The best order of 6 unequal ions in a linear harmonic trap

6 classical particles move on the x axis: 2 of kind A (charge q = 1, trap energy x²), 2 of kind B (charge q = 1, trap energy 1.5x²), 1 of kind C (charge q = 2, trap energy 0.5x²) and 1 of kind D (charge q = 4, trap energy 1.5x²). A pair at distance r adds qq′/r. Find the order in the ground state, and enclose its energy E₀.

Bounds, including the cost of other orders, are rounded outwards (lower ones down, upper ones up), and the closest rival's energy down and its slack up. Percentages come from the printed bounds.

Clusters first. Write each trap energy as kx²/2. The k total 14, so Lagrange's identity bounds the trap energy below by Σ_pairs kk′r²/28, and each pair can be minimized alone.
pair | number | energy | best r | minimum
AA | 1 | (1/7)r² + 1/r | 1.518 | 0.9880
AB | 4 | (3/14)r² + 1/r | 1.326 | 1.1309
AC | 2 | (1/14)r² + 2/r | 2.41 | 1.2447
AD | 2 | (3/14)r² + 4/r | 2.105 | 2.8497
BB | 1 | (9/28)r² + 1/r | 1.159 | 1.2946
BC | 2 | (3/28)r² + 2/r | 2.105 | 1.4249
BD | 2 | (9/28)r² + 4/r | 1.839 | 3.2621
CD | 1 | (3/28)r² + 8/r | 3.342 | 3.5905
So E₀ ≥ 27.95. The sum of a triple's three such pair energies has the minimum (certified as below) ABA 3.481 (×2), AAC 3.677 (×1), AAD 7.157 (×1), ABB 3.884 (×2), ABC 3.909 (×4), ABD 7.524 (×4), CAD 7.841 (×2), BBC 4.329 (×1), BBD 8.276 (×1), CBD 8.328 (×2). Each pair lies in 4 triples, and dividing the total by 4 gives E₀ ≥ 29.05. The 15 clusters of 4, divided by 6, give 30.11. The 6 clusters of 5, divided by 4, give 31.08.

In a fixed order each pair energy is convex in x′ − x, so it lies above its tangent at trial positions, a constant force qq′/r². The particles then decouple. With G the net force on one from the others, minimizing kx²/2 − Gx gives E ≥ E_trial − Σ (kx − G)²/(2k) for that whole order. Take CAABBD at −2.62, −1.31, −0.67, −0.08, 0.51, 1.76. For each later particle, a row gives the distance, the pair energy and the force on that particle.
C₁ | 1.31, 1.52672, 1.165 | 1.95, 1.02564, 0.526 | 2.54, 0.7874, 0.31 | 3.13, 0.63898, 0.204 | 4.38, 1.82648, 0.417
A₂ | 0.64, 1.5625, 2.441 | 1.23, 0.81301, 0.661 | 1.82, 0.54945, 0.302 | 3.07, 1.30293, 0.424
A₃ | 0.59, 1.69492, 2.873 | 1.18, 0.84746, 0.718 | 2.43, 1.64609, 0.677
B₄ | 0.59, 1.69492, 2.873 | 1.84, 2.17391, 1.181
B₅ | 1.25, 3.2, 2.56
particle | G | kx | slack
C₁ | −2.622 | −2.62 | 2.0×10⁻⁶
A₂ | −2.663 | −2.62 | 0.00046
A₃ | −1.301 | −1.34 | 0.00038
B₄ | −0.21 | −0.24 | 0.00015
B₅ | 1.537 | 1.53 | 8.2×10⁻⁶
D₆ | 5.259 | 5.28 | 7.4×10⁻⁵
The rows' pair energies sum to 5.80522 + 4.22789 + 4.18847 + 3.86883 + 3.2, and the trap adds 10.64335. The minimum for CAABBD is therefore in [31.9326, 31.9338].

trial for CAABBD | lower | upper | gap/E₀
equal spacing 0.9 from −2.65, matched to the equilibrium | 22 | 35 | 41%
equilibrium rounded to 0.1 | 31.77 | 31.96 | 0.59%
equilibrium rounded to 0.01 | 31.9326 | 31.9338 | 0.0038%
equilibrium rounded to 0.001 | 31.933565 | 31.933618 | 0.00017%
Measured from the final upper bound, the cluster bounds leave 12%, 9.0%, 5.7% and 2.7%.

The closest rival, CABBAD, taken at −2.56, −1.23, −0.57, 0.01, 0.61, 1.83, has the unbalanced forces 0.007, −0.078, 0.125, −0.09, 0.083, −0.058, so it can't go below its energy less its slack, 31.9665 − 0.0078 = 31.9587. Certifying all 90 orders (up to reflection) at their equilibria, in interval arithmetic, took 0.2 s. The table has the lowest 14 and the highest two.
rank | order | spacings | E, at least
1 | CAABBD | 1.31, 0.64, 0.59, 0.59, 1.25 | 31.933612
2 | CABBAD | 1.33, 0.67, 0.57, 0.60, 1.21 | 31.9658
3 | CABABD | 1.32, 0.66, 0.57, 0.58, 1.24 | 32.132
4 | CBABAD | 1.38, 0.59, 0.57, 0.60, 1.21 | 32.505
5 | CBBAAD | 1.39, 0.60, 0.56, 0.59, 1.20 | 32.630
6 | CBAABD | 1.38, 0.58, 0.56, 0.58, 1.24 | 32.687
7 | AABBDC | 0.69, 0.61, 0.58, 1.09, 1.82 | 34.04
8 | ADBBAC | 1.06, 1.04, 0.59, 0.67, 1.33 | 34.33
9 | ABABDC | 0.72, 0.56, 0.57, 1.08, 1.81 | 34.47
10 | ABBADC | 0.72, 0.57, 0.57, 1.07, 1.81 | 34.54
11 | ADBABC | 1.05, 1.03, 0.58, 0.59, 1.39 | 34.90
12 | ADABBC | 1.05, 1.02, 0.57, 0.60, 1.40 | 35.06
13 | ACBBAD | 0.77, 0.88, 0.57, 0.60, 1.21 | 35.26
14 | ACABBD | 0.76, 0.86, 0.59, 0.58, 1.25 | 35.30
89 | BAACDB | 0.55, 0.53, 0.67, 1.15, 0.88 | 43.77
90 | BACDAB | 0.54, 0.65, 1.14, 0.89, 0.56 | 44.46
The first equilibrium's energy is at most 31.933613. So 31.933612 ≤ E₀ ≤ 31.933613, and the ground state is CAABBD. Any inequivalent order costs at least 0.032 more, about 0.10% of E₀.